Free energy of the face-cubic antiferromagnet on the trilayer square lattice

The infinite trilayer square lattice has sites A, B and C in each cell (x,y). The bonds are A–A(1,0), A–A(0,1), A–B, B–B(1,0), B–B(0,1), B–C, C–C(1,0), C–C(0,1) and their translates, where a bare letter means cell 0. Each site has a unit vector along one of the axes X, Y, Z or their opposites x, y, z, and cᵢⱼ is the scalar product of two of them. The Boltzmann weight has a factor (1/2)^cᵢⱼ for each bond. Z sums these weights on a box of N sites with free boundaries. Bound p = lim (ln Z)/N, which is −βf per site.

Bounds are rounded outwards (lower ones down, upper ones up). Gaps and percentages come from the printed numbers.

Label sublattices by x + y mod 2, and give the states X, Y, Z, x, y, z independent probabilities (1/329, 15/329, 15/329, 268/329, 15/329, 15/329) on A₀ and C₀; (268/329, 15/329, 15/329, 1/329, 15/329, 15/329) on A₁ and C₁; (939/1040, 5/208, 5/208, 1/1040, 5/208, 5/208) on B₀; (1/1040, 5/208, 5/208, 939/1040, 5/208, 5/208) on B₁. By Gibbs–Bogoliubov, p is at least any state's entropy plus its mean log weight, here 0.6510 − 1.9084 ln(1/2), so p ≥ 1.9738.

Order the sites by y, then x, then letter, and write the weight as a product of one factor W per site, which depends on that site and on a few earlier ones, its shield. Summing over the last site turns its W into a number R(shield), and so on backwards, so each site multiplies Z by between min R and max R. Moving a positive factor from some sites in one W to their translates in another leaves p unchanged, and can make R more even. Each site is numbered 0, and its shield 1, 2, … is the first k of its list, but always includes those before the semicolon, with which it interacts.
A: A(−1,0), A(0,−1); B(−1,0), B(0,−1), A(1,−1), B(1,−1)
B: A, B(−1,0), B(0,−1); C(−1,0), B(1,−1), C(0,−1)
C: B, C(−1,0), C(0,−1); C(1,−1), B(1,−1), C(2,−1)
Shield states are listed up to rotations and reflections of all the spins together.

With nothing moved, only the sites that interact with site 0 matter.
A: W = (1/2)^(c₀₁ + c₀₂), so R(XX) = 1/4 + 4 + 4 = 33/4, R(XY) = 2×1/2 + 2 + 2×2 = 7, R(Xx) = 6.
B: W = (1/2)^(c₀₁ + c₀₂ + c₀₃), so R(XXX) = 1/8 + 4 + 8 = 97/8, R(XXY) = R(XYX) = R(XYY) = 1/4 + 1/2 + 2 + 4 + 2 = 35/4, R(XYZ) = 3×1/2 + 3×2 = 15/2, and otherwise R = 13/2.
C: W = (1/2)^(c₀₁ + c₀₂ + c₀₃), so R(XXX) = 1/8 + 4 + 8 = 97/8, R(XXY) = R(XYX) = R(XYY) = 1/4 + 1/2 + 2 + 4 + 2 = 35/4, R(XYZ) = 3×1/2 + 3×2 = 15/2, and otherwise R = 13/2.
Hence 6 × 13/2 × 13/2 ≤ e^(3p) ≤ 33/4 × 97/8 × 97/8, and 1.845 ≤ p ≤ 2.367.

At k = 4, move factors from 1,2 of B to 0,3 of A and 1,3 of B to 0,4 of A.
A: W = (1/2)^(c₀₁ + c₀₂) · (6/5)^(c₀₃ + c₀₄). The 48 sums run from R(XxXx) = 6 = 6.000 to R(XXxx) = 0.174 + 4 + 5.760 = 9.934.
B: W = (1/2)^(c₀₁ + c₀₂ + c₀₃) · (5/6)^(c₁₂ + c₁₃). The 48 sums run from R(XXxX) = 1/2 + 4 + 2 = 13/2 to R(XxxX) = 72/25 + 4×36/25 + 18/25 = 234/25.
C: W = (1/2)^(c₀₁ + c₀₂ + c₀₃). The 48 sums run from R(XXxX) = 1/2 + 4 + 2 = 13/2 to R(XXXX) = 1/8 + 4 + 8 = 97/8.
Hence, rounding outwards, 6.000 × 13/2 × 13/2 ≤ e^(3p) ≤ 9.934 × 234/25 × 97/8, and 1.845 ≤ p ≤ 2.343.

Next, arbitrary moved factors are optimized for each side separately, the lower one by a local search. The upper bound is then the Markov entropy decomposition, which replaces the entropy per site by that of a site given its shield. Gaps are relative to Δ = p − 1.7918, the gain over uniformly random states, which is 0.258 at the midpoint of the best bounds.
k | shield states | p ≥ | p ≤ | gap/Δ | time
2 | 25 | 1.845 | 2.367 | 202% | 0.1 s
3 | 33 | 1.845 | 2.290 | 172% | 0.2 s
4 | 144 | 1.845 | 2.217 | 144% | 0.2 s
5 | 708 | 1.928 | 2.163 | 91% | 0.8 s
6 | 3,744 | 1.967 | 2.126 | 62% | 6 s

Adding A(1,−1) for A, B(1,−1) for B and B(1,−1) for C at k = 5 divides the gap by 1.6, while adding B(−1,0) for A at k = 3 removes 15% of it. No lower bound in the table beats the product state's, so the result is 1.9738 ≤ p ≤ 2.126. The Bethe approximation, 2.0164, is not excluded by the bounds. At k = 4, the upper bound is 2.367 with nothing moved, no better with one-site factors and 2.217 with pairs, as with all factors.

The local distribution that attains the k = 6 upper bound has, uncertified, ⟨cᵢⱼ⟩ = −0.490, against −0.716 in the product state. With the weight (1/2)^(cᵢⱼ) changed to w^(cᵢⱼ), the bounds on p are these.
w | product state ≥ | k = 4 ≥ | k = 4 ≤
1/5 | 4.292 | 2.076 | 4.298
1/3 | 2.942 | 1.925 | 2.988
2/5 | 2.478 | 1.884 | 2.588
1/2 | 1.973 | 1.845 | 2.217
3/5 | 1.791 | 1.820 | 2.012
2/3 | 1.791 | 1.810 | 1.928
4/5 | 1.791 | 1.797 | 1.832